Bounds on the magnetization of the t–J model on the orthogonal-dimer chain at n = 1/2

Spin-½ electrons move on an infinite one-dimensional lattice with sites A, B, C and D in each cell, and the operators c are projected so that no site is doubly occupied. Each cell's bonds, with the far end's cell offset in brackets, are of three types:
  α (sides): A–B, A–C, B–D, C–D, with t = 1, J = 0.2
  β (dimers): B–C, with t = 0.7, J = 0.1
  γ (dimers): D–A(1), with t = 0.7, J = 0.1
Each site has three bonds.

  H = Σ_bonds [−t T_ij + J(S_i·S_j − (1/4) n_i n_j)],

with T_ij = Σ_σ (c†_iσ c_jσ + h.c.), n_i = n_i↑ + n_i↓ and S_i the spin at i. There are n = 1/2 electrons per site, or 2 per cell. Let m be twice the total Sᶻ per site, and e(m) the lowest energy per site at that m. How large can m be in a ground state, with and without a field term −b m?

Bounds are rounded outwards (lower ones down, upper ones up), and the lines' intercepts down. Percentages come from the printed numbers, and the percentage of saturation is rounded up.

Lower bounds come from Anderson's argument. In a symmetry-averaged state equivalent terms have equal means, so one cell of H − μ Σ n_i − 2bSᶻ has the same mean as any cluster operator h with the same total coefficient for each type of term. That mean is at least the lowest level of h over all particle numbers. The equivalent sites are A ~ D and B ~ C. The coefficients are optimized on the sites A0 B0 C0 D0 A1, and then on D0 A1 B1 C1 D1 A2 B2 C2 D2 A3, there with T_ij and S_i·S_j allowed on further pairs, in 10 s a point. Sites are named by position, so B1 is site B of cell 1. Upper bounds are from matrix-product states of bond dimension up to 56. The gap between the two is given relative to the energy 0.8441 that the lowest trial state gains over uncorrelated sites, filled at random. These have energy −0.0156.

At m = 1/8, with sites numbered from 1 as listed, the coefficients on five sites, at μ = −0.03 and b = 0.41, round to
  h = −1.91(T_12 + T_13)/2 − 2.09(T_24 + T_34)/2 − 0.7 T_23 − 0.7 T_45 + 0.18(S_1·S_2 + S_1·S_3)/2 + 0.62(S_2·S_4 + S_3·S_4)/2 + 0.1 S_2·S_3 + 0.1 S_4·S_5 − 1.13(n_1 n_2 + n_1 n_3)/2 + 0.93(n_2 n_4 + n_3 n_4)/2 − 0.025 n_2 n_3 − 0.025 n_4 n_5 + 0.49 n_1 − 0.41 n_4 − 0.02 n_5 + 0.06(n_2 + n_3)/2 − 0.74 Sᶻ_1 − 1.03 Sᶻ_4 + 0.13 Sᶻ_5 − 1.64(Sᶻ_2 + Sᶻ_3)/2.
With 0, 1, 2, … electrons the lowest levels are about 0.00, −2.90, −3.503, −3.502, −3.20, −1.70. The proved minimum gives e ≥ [−3.5031 − 0.03 × 2 + 0.41 × 0.5]/4 ≥ −0.8396. A separate certificate, not shown, has less rounded coefficients, and its own minimum over all particle numbers gives −0.8389.

At m = 3/8, the coefficients on five sites, at μ = 0.12 and b = 0.58, round to
  h = −1.57(T_12 + T_13)/2 − 2.43(T_24 + T_34)/2 − 0.7 T_23 − 0.7 T_45 + 0.41(S_1·S_2 + S_1·S_3)/2 + 0.39(S_2·S_4 + S_3·S_4)/2 + 0.1 S_2·S_3 + 0.1 S_4·S_5 − 0.1(n_1 n_2 + n_1 n_3)/2 − 0.1(n_2 n_4 + n_3 n_4)/2 − 0.025 n_2 n_3 − 0.025 n_4 n_5 + 0.12 n_1 − 0.22 n_4 − 0.14 n_5 − 0.24(n_2 + n_3)/2 − 1.03 Sᶻ_1 − 1.18 Sᶻ_4 − 0.11 Sᶻ_5 − 2.32(Sᶻ_2 + Sᶻ_3)/2.
The levels are about 0.00, −3.18, −3.983, −3.983, −3.983, −2.80. The proved minimum gives e ≥ [−3.9832 + 0.12 × 2 + 0.58 × 1.5]/4 = −0.7183. A separate certificate with less rounded coefficients gives −0.7178.

The table's other lower bounds, including all those on 10 sites, come from separate certificates that are not shown. Unless stated otherwise, what follows uses the better lower bound in each row. Full polarization is m = 1/2. Each certificate holds at every m, as a line of slope b below e(m).
m | lower bound, 5 sites | lower bound, 10 sites | upper bound | gap | the better bound's line
0 | −0.8773 | −0.8616 | −0.8597 | 0.23% | −0.8616
1/8 | −0.8389 | −0.8151 | −0.8076 | 0.89% | −0.8669 + 0.414m
1/6 | −0.8219 | −0.7976 | −0.7897 | 0.94% | −0.869 + 0.428m
1/4 | −0.7872 | −0.7605 | −0.7519 | 1.0% | −0.8768 + 0.465m
1/3 | −0.7418 | −0.7182 | −0.7105 | 0.91% | −0.8946 + 0.529m
3/8 | −0.7178 | −0.6961 | −0.6887 | 0.88% | −0.8953 + 0.531m
1/2 | −0.6452 | −0.6272 | −0.6207 | 0.77% | –
At full polarization any large enough b will do, so no line is listed.

Without a field, no line may lie above a trial energy at the ground state's m. Here the state with m = 0 reaches −0.8597, so m ≤ (−0.8597 + 0.8669)/0.414 ≤ 0.02. That is 4% of saturation at most. By convexity and spin reversal e(0) is the minimum, so full polarization costs at least −0.6272 + 0.8597 = 0.2325 and at most −0.6207 + 0.8616 = 0.2409 per site. To beat the state with m = 1/3, saturation needs b ≥ (−0.6272 + 0.7105)/(1/6) ≥ 0.499.

In a field, m minimizes e − bm. A line a + sm and a trial value Φ of e − bm then require a + (s − b)m ≤ Φ.
  At b = 0.1 the state with m = 0 reaches −0.8597, so m ≤ (−0.8597 + 0.8669)/(0.414 − 0.1) ≤ 0.03.
  At b = 0.22 the state with m = 0 reaches −0.8597, so m ≤ (−0.8597 + 0.8669)/(0.414 − 0.22) ≤ 0.04.
  At b = 0.32 the state with m = 0 reaches −0.8597, so m ≤ (−0.8597 + 0.8669)/(0.414 − 0.32) ≤ 0.08.
  At b = 0.42 the state with m = 1/8 reaches −0.8601, so m ≤ (−0.8601 + 0.8946)/(0.529 − 0.42) ≤ 0.32.

Convexity also brackets the field that holds a given m between chords:
  m = 1/8: b ≥ (−0.8151 + 0.8597)/0.125 ≥ 0.35 and b ≤ (−0.7105 + 0.8151)/(5/24) ≤ 0.51
  m = 1/6: b ≥ (−0.7976 + 0.8597)/(1/6) ≥ 0.37 and b ≤ (−0.7105 + 0.7976)/(1/6) ≤ 0.53
  m = 1/4: b ≥ (−0.7605 + 0.8597)/0.25 ≥ 0.39 and b ≤ (−0.6207 + 0.7605)/0.25 ≤ 0.56
  m = 1/3: b ≥ (−0.7182 + 0.8076)/(5/24) ≥ 0.42 and b ≤ (−0.6207 + 0.7182)/(1/6) ≤ 0.59
  m = 3/8: b ≥ (−0.6961 + 0.7897)/(5/24) ≥ 0.44 and b ≤ (−0.6207 + 0.6961)/0.125 ≤ 0.61